A moment hierarchy for spins 3/2 on a polyhedron of 12 triangles and 6 quadrilaterals

All 14 sites have spin s = 3/2. H = Σ J Sᵢ·Sⱼ over 30 bonds:
J = 1 on the path 1–2–…–13, 1–4, 1–6, 2–4, 2–6, 2–7, 2–13, 3–12, 4–11, 4–12, 5–10, 6–8, 6–9, 8–10, 8–13, 8–14, 10–12, 10–14, 12–14
It has 2.7×10⁸ states and 12 site symmetries. Enclose its ground-state energy E₀.

Bounds, including those in the coupled state's steps, are rounded outwards (lower ones down, upper ones up). Gaps and percentages come from the printed bounds.

Luttinger–Tisza. As a matrix, J + diag(μ) ⪰ 0 for μ = 2 on {1,3,7,9,11,14}, 3.5 on {2,4,6,8,10,12} and 3 on {5,13}. Then H + ½Σ μSᵢ² is a sum of squares, and E₀ ≥ −½Σ μ s(s+1) = −½(6×2×3.75 + 6×3.5×3.75 + 2×3×3.75) ≥ −73.125. With s² instead, unentangled states have ⟨H⟩ ≥ −43.875.

Or split H into solvable pieces and their symmetry images, and add up the minima. S(A) sums the spins on the sites A:
  0.5 S₂·S(3,7,13) ≥ −0.5×(3/2)×(9/2 + 1) = −4.125 [6 images]
  0.5 S₅·S(4,6,10) ≥ −0.5×(3/2)×(9/2 + 1) = −4.125; likewise S₁₃·S(2,8,12)
  0.25 S(1,2,4)² ≥ 0.25×(1/2)×(3/2) = 0.1875 [12 images]
Pairs in several pieces get their full J: 2×0.5 = 1 on 1–2, 1–4, 2–4, 2–13 (and pairs equivalent by symmetry). Subtract the squares' s(s+1) terms, 9×3.75 = 33.75. So E₀ ≥ −6×4.125 − 2×4.125 + 12×0.1875 − 33.75 = −64.5. Luttinger–Tisza's optimum would make 0.5 S₅·S(4,6,10) ≈ −5.6, below its minimum.

From above, couple spins of sizes a and b to c (a ⊗ b → c), step by step. In a coupled state Sᵢ acts as gᵢS(A) (projection theorem), with g = 1 at first. Joining A to B adds the energy K times the product S(A)·S(B), where K = Σ J gᵢgⱼ over the bonds between them:
  Align S(2,12) to 3: g = 1/2.
  Align S(4,6) to 3: g = 1/2.
  Align S(5,9,11) to 9/2: g = 1/3.
  Align S(7,13,14) to 9/2: g = 1/3.
  S(7,13,14) with S₈, 9/2 ⊗ 3/2 → 3: product (12 − 24.75 − 3.75)/2 = −8.25, K = 3×1×(1/3) = 1, energy −8.25; g scales by (24.75 − 8.25)/12 = 11/8 and −3/8.
  S₃ with S(7,8,13,14), 3/2 ⊗ 3 → 9/2: product (24.75 − 3.75 − 12)/2 = 4.5, K = 0, energy 0; g scales by (3.75 + 4.5)/24.75 = 1/3 and 2/3.
  S(5,9,11) with S₁₀, 9/2 ⊗ 3/2 → 3: product (12 − 24.75 − 3.75)/2 = −8.25, K = 3×1×(1/3) = 1, energy −8.25; g scales by (24.75 − 8.25)/12 = 11/8 and −3/8.
  S₁ with S(5,9,10,11), 3/2 ⊗ 3 → 9/2: product (24.75 − 3.75 − 12)/2 = 4.5, K = 0, energy 0; g scales by (3.75 + 4.5)/24.75 = 1/3 and 2/3.
  S(2,12) with S(3,7,8,13,14), 3 ⊗ 9/2 → 3/2: product (3.75 − 12 − 24.75)/2 = −16.5, K = 2×1×(1/3)×(1/2) + 4×1×(11/36)×(1/2) = 17/18, energy −187/12; g scales by (12 − 16.5)/3.75 = −6/5 and 11/5.
  S(1,5,9,10,11) with S(4,6), 9/2 ⊗ 3 → 3/2: product (3.75 − 24.75 − 12)/2 = −16.5, K = 2×1×(1/3)×(1/2) + 4×1×(11/36)×(1/2) = 17/18, energy −187/12; g scales by (24.75 − 16.5)/3.75 = 11/5 and −6/5.
  S(1,4,5,6,9,10,11) with S(2,3,7,8,12,13,14), 3/2 ⊗ 3/2 → 3: product (12 − 3.75 − 3.75)/2 = 2.25, K < −0.3836, energy < −0.863.
So E₀ ≤ −2×8.25 − 2×187/12 − 0.863 < −48.529, with S = 3.

Matrix-product states of spin 4 keeping 10, 30, 100 and 300 multiplets (13 s) certify E₀ ≤ −49.270, −51.092, −51.590 and −51.642. From below, minimize ⟨H⟩ over moments that obey ⟨O†O⟩ ≥ 0 for O in a growing span of operators, and two commutator conditions that any ground state meets. Quadratics are Sᵢ·Sⱼ, Sᵢ×Sⱼ and the symmetric traceless tensors SᵢᵃSⱼᵇ (also with i = j). Gaps are relative to the best trial energy, −51.642:
  the identity and the 14 spins, which is Luttinger–Tisza with the best μ (15 moments, <0.1 s): E₀ ≥ −73.125, gap 42%
  + quadratics on the 30 bonds (169 moments, 0.1 s): E₀ ≥ −54.219, gap 5.0%
  + quadratics on 78 pairs within distance 2 (440 moments, 0.6 s): E₀ ≥ −52.737, gap 2.1%
  + quadratics on all 91 pairs (444 moments, 0.7 s): E₀ ≥ −52.478, gap 1.6%
  + ⟨[H, Sᵢ·Sⱼ×Sₖ]⟩ = 0 (444 moments, 0.5 s): E₀ ≥ −52.412, gap 1.5%
  + ⟨[O†, [H, O]]⟩ ≥ 0 (444 moments, 2 s): E₀ ≥ −52.322, gap 1.3%
  + Sᵢ(Sⱼ·Sₖ) and Sᵢ·Sⱼ×Sₖ on connected sites (3881 moments, 27 s): E₀ ≥ −51.788, gap 0.28%
So −3.6992 ≤ E₀/14 ≤ −3.6887. Entanglement gains at least −43.875 + 51.642 = 7.767, and the enclosure's width, 0.146, is 1.9% of that.

The quadratics gain 20.647 in reaching −52.478. That bound falls to −54.501 (10% of the gain lost) without Sᵢ·Sⱼ, falls to −64.683 (59% of the gain lost) without Sᵢ×Sⱼ and falls to −52.492 (under 1% of the gain lost) without the tensors.

Uncertified mean ⟨Sᵢ·Sⱼ⟩ in the last relaxation (trial state in brackets), for 60 of the 91 pairs:
  distance 1: −0.88 (−0.88) on 6 pairs like 1–2, −2.41 (−2.43) on 12 pairs like 1–4, −0.31 (−0.26) on 6 pairs like 2–4, −2.61 (−2.61) on 6 pairs like 2–13
  distance 2: 1.50 (1.48) on 6 pairs like 1–3, 1.94 (1.95) on 6 pairs like 1–5, −0.60 (−0.61) on 12 pairs like 1–8
  distance 3: −1.84 (−1.87) on 6 pairs like 1–10
The pieces' gap of 25% arises as the trial state's unrounded correlations give 0.5 S₂·S(3,7,13) ≈ −3.74 against −4.125, 0.5 S₅·S(4,6,10) ≈ −3.92 against −4.125 and 0.25 S(1,2,4)² ≈ 1.03 against 0.1875.

With ⟨H⟩ at most the trial energy, quadratics and commutators certify that in any ground state ⟨Sᵢ·Sⱼ⟩, averaged over the 6 pairs like 2–4, is in [−1.19, 0.71], which leaves its sign open. Likewise 11.5 ≤ S(S+1) ≤ 33.2, so the total spin is between 3 and 5.